A particle in a polyiamond of 19 triangles

·· ·· ·· ▲A ▼B ▲C ·· ··
·· ▼D ▲E ▼F ▲G ▼H ▲I ··
·· ▲J ▼K ▲L ▼M ▲N ▼O ▲P
▲Q ▼R ▲S ·· ·· ·· ·· ··

These equilateral triangles of side 1 are joined along their common edges. Bound the lowest eigenvalue λ₁ of the continuum −∇² with hard walls. How much must be known about the higher levels?

Bounds are rounded outwards (lower ones down, upper ones up), and the tabulated levels μ are rounded down and Ritz values up. Gaps come from the printed bounds.

The area is 19√3/4, so Faber–Krahn gives λ₁ ≥ 2.208. Along the three lattice directions, chord lengths ℓ are at most (4, 3, 3) in F and M; (3, 3, 3) in G and H; (4, 4, 2) in J and K. Each chord costs at least π²/ℓ², |∇ψ|² is 2/3 of the three squared derivatives' sum, and no triangle, listed or not, has a smaller Σ1/ℓ² than the first, so λ₁ ≥ (2π²/3)(1/16 + 1/9 + 1/9) ≥ 1.873.

Crouzeix–Raviart functions are linear on each triangle and match only at edge midpoints. Their lowest level μ obeys μu = 16u − 4s, where s sums u over the other edges of an edge's two triangles. By Collatz–Wielandt, the largest s/u for any positive u on the 21 inner edges bounds μ from below:

edge | u | s | s/u ≤
AB | 23 | 55 + 20 = 75 | 3.261
AF | 55 | 23 + 73 + 86 = 182 | 3.310
BC | 20 | 23 + 43 = 66 | 3.300
CH | 43 | 20 + 77 + 45 = 142 | 3.303
DE | 40 | 73 + 59 = 132 | 3.300
EF | 73 | 55 + 40 + 59 + 86 = 240 | 3.288
EK | 59 | 40 + 73 + 37 + 45 = 195 | 3.306
FG | 86 | 55 + 73 + 77 + 80 = 285 | 3.314
GH | 77 | 43 + 86 + 80 + 45 = 254 | 3.299
GM | 80 | 86 + 77 + 53 + 49 = 265 | 3.313
HI | 45 | 43 + 77 + 28 = 148 | 3.289
IO | 28 | 45 + 29 + 18 = 92 | 3.286
JK | 37 | 59 + 16 + 45 = 120 | 3.244
JR | 16 | 37 + 7 + 7 = 51 | 3.188
KL | 45 | 59 + 37 + 53 = 149 | 3.312
LM | 53 | 80 + 45 + 49 = 174 | 3.284
MN | 49 | 80 + 53 + 29 = 162 | 3.307
NO | 29 | 28 + 49 + 18 = 95 | 3.276
OP | 18 | 28 + 29 = 57 | 3.167
QR | 7 | 16 + 7 = 23 | 3.286
RS | 7 | 16 + 7 = 23 | 3.286

So μ ≥ 16 − 4×285/86 = 118/43, from FG. Liu's bound 1/λ₁ ≤ 1/μ + (0.1893h)² allows for what such functions miss on triangles of side h. With h = 1 it gives λ₁ ≥ 2.498. From above, take a continuous piecewise linear ψ with these values on the lattice with h = 1/2, where dots lie on the wall:

                 ·   ·   ·
               ·   7   7   ·
     ·   ·   ·  12  16  11   ·
       ·   5  13  20  19  11   ·
         ·  10  17  20  16   8   ·
       ·   4   9  12  12   8   3   ·
     ·   1   ·   ·   ·   ·   ·   ·   ·
   ·   0   0   ·
 ·   ·   ·   ·   ·

With Σψ² = 3263 and Σψψ′ = 7900 over neighbouring pairs, λ₁ ≤ 32(9789 − 7900)/(9789 + 7900) ≤ 3.418. On finer meshes, the same two methods give:

h | edges | μ | lower | upper | gap/upper | time
1/2 | 99 | 3.0706 | 2.988 | 3.412 | 12% | 9 ms
1/4 | 426 | 3.1499 | 3.127 | 3.251 | 3.8% | 20 ms
1/8 | 1764 | 3.1749 | 3.169 | 3.207 | 1.2% | 40 ms
1/16 | 7176 | 3.183 | 3.181 | 3.194 | 0.41% | 0.3 s (also bounding λ₂ to λ₅)

The finest mesh also proves λ₂ ≥ ρ = 6.93. For a normalized trial state u of energy Λ < ρ and a field σ with div σ = −Λu, let η² = ∫|σ − ∇u|². Lehmann–Goerisch gives 1/λ₁ ≤ 1/Λ + ρη²/(Λ²(ρ − Λ)).

degree | triangles | η² | lower | upper Λ | gap/upper | time
2 | 76 | 0.0155 | 3.170 | 3.1992 | 0.91% | 10 ms
4 | 76 | 0.0029 | 3.1838 | 3.1892 | 0.17% | 20 ms
2 | 136, graded | 0.00364 | 3.1840 | 3.1908 | 0.21% | 20 ms
4 | 196, graded | 1.5×10⁻⁵ | 3.187262 | 3.1872902 | 0.00088% | 40 ms

Keep degree 4 without grading, whose lowest Ritz values are 3.1892, 6.969, 8.089 and 11.31. With n states, ρ must bound level n + 1 and exceed the n-th of these.

n | source of ρ | ρ | λ₁ ≥ | gap/3.1892
1 | two equal discs (Krahn–Szegő) | 4.41 | 3.178 | 0.35%
1 | h = 1/2 | 6.07 | 3.1830 | 0.19%
1 | h = 1/4 | 6.68 | 3.1836 | 0.18%
1 | h = 1/16 | 6.93 | 3.1838 | 0.17%
2 | h = 1/16 | 8.06 | 3.1843 | 0.15%
4 | h = 1/16 | 12.7 | 3.1852 | 0.13%